Four particles on a line with contact forces, of masses 1, 1, 5 and 5

In the 1D continuum (ħ = 1), four particles with masses 1, 1, 5 and 5 have
H = p₁²/2 + p₂²/2 + p₃²/10 + p₄²/10 − δ(x₁₂) − δ(x₁₃) − δ(x₂₃) − 4δ(x₃₄).
E is the bottom of the spectrum at zero total momentum, with no exchange symmetry imposed. Here xᵢⱼ = xᵢ − xⱼ.

Final and intermediate bounds are rounded outwards (lower ones down, upper ones up). Percentage gaps come from the printed bounds.

1. Pairs. If the momentum k is conjugate to a separation x, the lowest level of ak² − gδ(x) is −g²/(4a). A sum of such terms is at least the sum of their minima, and repulsions can be dropped. If each particle splits its kinetic energy equally among its attractive pairs, they get a = 1/2, 17/60, 17/60, 2/15, and E ≥ −(1/(1/2) + 2/(17/60) + 16/(2/15))/4 = −1097/34 ≥ −32.27.

2. Local energy. The kinks of ψ = exp(−(1/6)(3|x₁₂| + 5|x₁₃| + 5|x₂₃| + 60|x₃₄|)) cancel every δ. With the particles in a given order, ψ decays along each gap at a rate that sums the coefficients across it. Let Q = Σ (change of rate at a particle)²/(its mass). With rates in units of 1/6, Hψ/ψ = −(1/72)Q. Up to symmetry the orders are
1234: rates 8, 10, 60; Q = 8² + 2² + 50²/5 + 60²/5 = 1288
1243: rates 8, 10, 70; Q = 8² + 2² + 60²/5 + 70²/5 = 1768
1324: rates 8, 68, 60; Q = 8² + 60²/5 + 8² + 60²/5 = 1568
1342: rates 8, 68, 8; Q = 8² + 60²/5 + 60²/5 + 8² = 1568
1423: rates 8, 68, 70; Q = 8² + 60²/5 + 2² + 70²/5 = 1768
3124: rates 70, 68, 60; Q = 70²/5 + 2² + 8² + 60²/5 = 1768
By Barta's inequality a worst order, 1243, gives E ≥ −(1/72)·1768 = −221/9 ≥ −24.56.

3. The same ψ as a trial state. An order's weight is its relative multiplicity (1 unless marked) over the product of its rates:
Σ weights = 1/4800 + 1/5600 + 1/32640 + 1/4352 + 1/38080 + 1/285600 = 13/19200 ≤ 0.00067709,
Σ weights·Q = 1288/4800 + 1768/5600 + 1568/32640 + 1568/4352 + 1768/38080 + 1768/285600 = 1.045,
so E ≤ −(1/72)·1.045/0.00067709 ≤ −21.43.

Result: −24.56 ≤ E ≤ −21.43. Relative to the trial state's total binding, 21.43, the gaps are 50.6% (equal shares) and 14.6% (local energy). Orders equivalent to 1243 hold 26.4% of ψ², and those equivalent to 1342, with the largest weight, hold 33.9%.

The same argument bounds each pair of fragments. Their largest Q add up to one of these values, each shown for one split:
234 and 1: 5² + 60²/5 + 65²/5 = 1590
124 and 3: 3² + 3² = 18
123 and 4: 8² + 8² = 128
34 and 12: 60²/5 + 60²/5 + 3² + 3² = 1458
24 and 13: 5² + 5²/5 = 30
So the break-up threshold is at least −(1/72)·1590 ≥ −22.09, which is too low for −21.43 to prove binding.

Second case. Four particles with masses 1, 1, 5 and 5 have
H = p₁²/2 + p₂²/2 + p₃²/10 + p₄²/10 − 2δ(x₁₂) − 4δ(x₁₃) − 2δ(x₁₄) − 4δ(x₂₃) − 2δ(x₂₄) − δ(x₃₄).

1. Pairs. If each particle splits its kinetic energy equally among its pairs, they get a = 1/3, 0.2, 0.2, 0.2, 0.2, 1/15, and E ≥ −(4/(1/3) + 2·16/0.2 + 2·4/0.2 + 1/(1/15))/4 = −56.75.

2. Local energy. The kinks of ψ = exp(−(1/6)(6|x₁₂| + 20|x₁₃| + 10|x₁₄| + 20|x₂₃| + 10|x₂₄| + 15|x₃₄|)) cancel every δ. With rates in units of 1/6, Hψ/ψ = −(1/72)Q. Up to symmetry the orders are
1234: rates 36, 60, 35; Q = 36² + 24² + 25²/5 + 35²/5 = 2242
1243: rates 36, 60, 55; Q = 36² + 24² + 5²/5 + 55²/5 = 2482
1324: rates 36, 51, 35; Q = 36² + 15²/5 + 16² + 35²/5 = 1842
1342: rates 36, 51, 36; Q = 36² + 15²/5 + 15²/5 + 36² = 2682
1423: rates 36, 51, 55; Q = 36² + 15²/5 + 4² + 55²/5 = 1962
3124: rates 55, 51, 35; Q = 55²/5 + 4² + 16² + 35²/5 = 1122
By Barta's inequality the worst order, 1342, gives E ≥ −(1/72)·2682 = −37.25.

3. The same ψ as a trial state.
Σ weights = 1/75600 + 1/118800 + 1/64260 + 1/66096 + 1/100980 + 1/98175 ≤ 0.000072426,
Σ weights·Q = 2242/75600 + 2482/118800 + 1842/64260 + 2682/66096 + 1962/100980 + 1122/98175 ≥ 0.15064,
so E ≤ −(1/72)·0.15064/0.000072426 ≤ −28.88.

Result: −37.25 ≤ E ≤ −28.88. Relative to the trial state's total binding, 28.88, the gaps are 96.5% (equal shares) and 29.0% (local energy). Orders equivalent to 1342 hold 20.9% of ψ², and those equivalent to 1324, with the largest weight, hold 21.5%.

The same argument bounds each pair of fragments. Their largest Q add up to one of these values, each shown for one split:
234 and 1: 30² + 5²/5 + 35²/5 = 1150
124 and 3: 16² + 16² = 512
123 and 4: 26² + 26² = 1352
34 and 12: 15²/5 + 15²/5 + 6² + 6² = 162
24 and 13: 10² + 10²/5 + 20² + 20²/5 = 600
So the break-up threshold is at least −(1/72)·1352 ≥ −18.78, and the cluster is bound by at least 10.1.